Is the CCSD density matrix that of any state? HNCHCN with C1–C2 at 2.1 Å, (8e, 8o)

The model geometry is planar Cs, with these bond lengths in Å: C1–N1 1.27; C1–C2 1.43; C2–N2 1.15; N1–H1 1.02; C1–H2 1.07. Angles: C1–C2–N2 180°, C2–C1–N1 124°, H2–C1–N1 118°, H1–N1–C1 116°. Dihedral: C2–C1–N1–H1 0°. From there C1–C2 is set to 2.1 Å, the pieces moving rigidly. H is the Coulomb Hamiltonian of 8 electrons in the 8 natural orbitals of a ¹A′ CASSCF/def2-SVP solution, with 10 inner orbitals (10 a′) kept full. This finite model is defined by its integrals in double precision, and its lower bounds say nothing about the continuum.

Orbitals (Cs labels; main atomic weights):
1 (a″): π(C2–N2); N2 2p 52%, C2 2p 46%
2 (a′): in-plane π(C2–N2); N2 2p 53%, C2 2p 47%
3 (a′): σ(C1–C2); C2 2p 32%, C2 2s 30%, C1 2p 28%
4 (a″): π(C1–N1); N1 2p 54%, C1 2p 45%
5 (a″): π*(C1–N1); C1 2p 50%, N1 2p 45%
6 (a′): σ*(C1–C2); C1 2p 39%, C2 2s 20%, C2 2p 16%
7 (a′): in-plane π*(C2–N2); C2 2p 53%, N2 2p 47%
8 (a″): π*(C2–N2); C2 2p 52%, N2 2p 44%

The determinant Φ with occupations |22220000⟩ lies at −185.5046 hartree. E is H's lowest singlet eigenvalue, in millihartree (mEh) from there, and −E will be called the correlation energy. Which positivity conditions do the CCSD moments break, and does that take the CCSD energy below E?

Energy bounds are rounded outwards (lower ones down, upper ones up), and the Hartree–Fock, MP2, CCSD and CCSD(T) energies towards E. The bounds' gaps, and the percentages that follow, come from the printed numbers.

⟨H⟩ is linear in the one- and two-electron density matrices (the moments), so its minimum under conditions that every state obeys is a lower bound, here certified in interval arithmetic. The minimizing moments are called the optimum. With annihilators a, occupations n = a†a and their total N, ⟨B†B⟩ ≥ 0 for any linear combination B of monomials aa (D), a†a† (Q) or a†a (G). For aaa (T1) or a†aa (T2), the three-electron terms cancel in ⟨B†B + BB†⟩ ≥ 0. The moments are spin-invariant, and obey the sum rules ⟨X(N − 8)⟩ = ⟨XS_z⟩ = 0 for X = 1 or a†a.

Full CI (900 ¹A′ functions) gives a state Ψ with the leading weights |22220000⟩ 0.850, |22202000⟩ 0.039, |22020200⟩ 0.031, |11220011⟩ 0.019, |20220020⟩ 0.016, |02220002⟩ 0.014. Ψ proves E ≤ −160.947 and is numerically exact, so a lower bound's gap to that is its own slack. MP2, CCSD (iterated from the CISD amplitudes) and CCSD(T) are floating-point values for the same H, on the restricted Hartree–Fock solution that Φ relaxes to. Its HOMO–LUMO gap is 0.62 hartree. In mEh from Φ, it lies at −0.608, MP2 at −116.882, CCSD at −159.638 and CCSD(T) at −160.072.

The CCSD moments are symmetrized matrix elements between its left (Λ) and right states. They obey the sum rules and give its energy, but since the two states differ, squares need not be positive. Like the optima, they are uncertified. In this selection, n with no arrow counts both spins, and S is an orbital's spin.
rounded mean of | Ψ | CCSD | DQG+T1+T2 | DQG
n₁, n₂ | 1.932 | 1.934 | 1.929 | 1.919
n₃ | 1.915 | 1.915 | 1.914 | 1.900
n₄ | 1.902 | 1.902 | 1.901 | 1.896
n₅ | 0.099 | 0.099 | 0.100 | 0.107
n₆ | 0.083 | 0.084 | 0.085 | 0.103
n₇ | 0.069 | 0.066 | 0.071 | 0.080
n₈ | 0.068 | 0.065 | 0.070 | 0.077
a†₅↑a†₅↓a₄↓a₄↑ | −0.203 | −0.203 | −0.204 | −0.210
a†₆↑a†₆↓a₃↓a₃↑ | −0.181 | −0.182 | −0.182 | −0.198
a†₇↑a†₇↓a₂↓a₂↑ | −0.135 | −0.134 | −0.136 | −0.147
S₂·S₇ | −0.014 | −0.013 | −0.014 | −0.015
S₁·S₈ | −0.012 | −0.012 | −0.012 | −0.014

An eigenvalue is the least value of a condition's mean square over B with coefficients of norm 1. For the CCSD moments:
condition | eigenvalue | its operator B
D | −0.00041 | 0.72 a₆↓a₆↑ − 0.48 a₇↓a₇↑ − 0.43 a₈↓a₈↑ − 0.18 a₅↓a₅↑ + 0.12 a₃↓a₃↑ + …
Q | −0.00040 | 0.61 a†₃↑a†₃↓ − 0.55 a†₂↑a†₂↓ − 0.52 a†₁↑a†₁↓ − 0.16 a†₄↑a†₄↓ + 0.11 a†₆↑a†₆↓ + …
G | −0.00050 | 0.47 a†₃↑a₆↑ − 0.47 a†₃↓a₆↓ − 0.33 a†₂↑a₇↑ + 0.33 a†₂↓a₇↓ + 0.30 a†₁↑a₈↑ + …
T1 | above −10⁻⁵ | –
T2 | −0.00069 | 0.51 n₅↓a₄↑ + 0.50 n₅↑a₄↑ − 0.39 n₄↓a₄↑ − 0.30 a†₄↓a₅↓a₅↑ + 0.15 n₈↑a₄↑ + …

CCSD violates D, for example on orbitals 3 [σ(C1–C2)] and 6 [σ*(C1–C2)]. Take B₁ = a₃↓a₃↑ and B₂ = a₆↓a₆↑.
rounded mean of | Ψ | CCSD
B₁†B₁ = n₃↑n₃↓ | 0.95088 | 0.95044
B₂†B₂ = n₆↑n₆↓ | 0.03482 | 0.03474
B₁†B₂ = a†₃↑a†₃↓a₆↓a₆↑ | −0.18131 | −0.18208
In the last column the cross term's size exceeds the Cauchy–Schwarz limit √(0.95044×0.03474) = 0.18171. For B = 3B₁ + 16B₂, ⟨B†B⟩ = 9×0.95044 + 256×0.03474 − 96×0.18208 = −0.03228, against 0.06608 in Ψ.

CCSD violates Q, for example on orbitals 1 [π(C2–N2)], 2 [in-plane π(C2–N2)] and 7 [in-plane π*(C2–N2)]. Take B₁ = a†₇↑a†₇↓, B₂ = a†₂↑a†₂↓ and B₃ = a†₁↑a†₁↓.
rounded mean of | Ψ | CCSD
B₁†B₁ = (1−n₇↑)(1−n₇↓) = 1 − n₇↑ − n₇↓ + n₇↑n₇↓ | 0.95149 | 0.95283
B₂†B₂ = (1−n₂↑)(1−n₂↓) = 1 − n₂↑ − n₂↓ + n₂↑n₂↓ | 0.02024 | 0.01889
B₃†B₃ = (1−n₁↑)(1−n₁↓) = 1 − n₁↑ − n₁↓ + n₁↑n₁↓ | 0.01954 | 0.01815
B₁†B₂ = a₇↓a₇↑a†₂↑a†₂↓ = a†₂↑a†₂↓a₇↓a₇↑ | −0.13528 | −0.13381
B₁†B₃ = a₇↓a₇↑a†₁↑a†₁↓ = a†₁↑a†₁↓a₇↓a₇↑ | −0.01718 | −0.01712
B₂†B₃ = a₂↓a₂↑a†₁↑a†₁↓ = a†₁↑a†₁↓a₂↓a₂↑ | 0.00462 | 0.00478
For B = B₁ + 7B₂ − B₃, the last column gives ⟨B†B⟩ = 0.95283 + 49×0.01889 + 0.01815 − 14×0.13381 + 2×0.01712 − 14×0.00478 = −0.00943, against 0.03855 in Ψ.

CCSD violates G, for example on orbitals 2 [in-plane π(C2–N2)], 3 [σ(C1–C2)], 6 [σ*(C1–C2)] and 7 [in-plane π*(C2–N2)]. Take B₁ = a†₇↑a₃↓, B₂ = a†₂↑a₇↓ and B₃ = a†₂↑a₆↓.
rounded mean of | Ψ | CCSD
B₁†B₁ = n₃↓(1−n₇↑) = n₃↓ − n₃↓n₇↑ | 0.92624 | 0.92597
B₂†B₂ = (1−n₂↑)n₇↓ = n₇↓ − n₂↑n₇↓ | 0.02228 | 0.02115
B₃†B₃ = (1−n₂↑)n₆↓ = n₆↓ − n₂↑n₆↓ | 0.00271 | 0.00126
B₁†B₂ = a†₃↓a₇↑a†₂↑a₇↓ = −a†₂↑a†₃↓a₇↓a₇↑ | −0.00295 | −0.00295
B₁†B₃ = a†₃↓a₇↑a†₂↑a₆↓ = a†₂↑a†₃↓a₇↑a₆↓ | 0.03446 | 0.03401
B₂†B₃ = (1 − n₂↑)a†₇↓a₆↓ | 0.00100 | 0.00100
For B = B₁ + B₂ − 25B₃, the last column gives ⟨B†B⟩ = 0.92597 + 0.02115 + 625×0.00126 − 2×0.00295 − 50×0.03401 − 50×0.00100 = −0.02178, against 0.86337 in Ψ.

The lower bounds L are:
conditions | L | gap over −E | seconds
DQ | −1544.904 | 860% | 0.3
DQG | −177.141 | 10% | 0.3
DQG+T1 | −166.167 | 3.2% | 0.8
DQG+T1+T2 | −162.155 | 0.75% | 6.2
Each comes with an identity ⟨H⟩ − L = a sum of squares, which holds for any moments that obey the sum rules. Split by condition, the certificates found give, in mEh:
certificate | moments | D | Q | G | T1 | T2 | rounding | ⟨H⟩ − L
DQ | Ψ | 997.152 | 386.804 | – | – | – | 0.001 | 1383.957
DQ | CCSD | 998.581 | 386.686 | – | – | – | −0.001 | 1385.266
DQG | Ψ | 1.858 | 1.603 | 12.732 | – | – | 0.001 | 16.194
DQG | CCSD | 1.784 | 1.478 | 14.242 | – | – | −0.001 | 17.503
DQG+T1 | Ψ | 0.618 | 0.459 | 2.908 | 1.234 | – | 0.001 | 5.220
DQG+T1 | CCSD | 0.047 | 0.114 | 5.073 | 1.295 | – | 0.000 | 6.529
DQG+T1+T2 | Ψ | 0.016 | 0.022 | 0.602 | 0.000 | 0.567 | 0.001 | 1.208
DQG+T1+T2 | CCSD | −0.019 | 0.002 | 1.805 | 0.000 | 0.729 | 0.000 | 2.517

CCSD is at least 1.309 mEh above E (about 0.81% of −E), although no state has its moments. CCSD(T) is at least 0.875 mEh above E (about 0.54% of −E). MP2 is at least 44.065 mEh above E (about 27% of −E).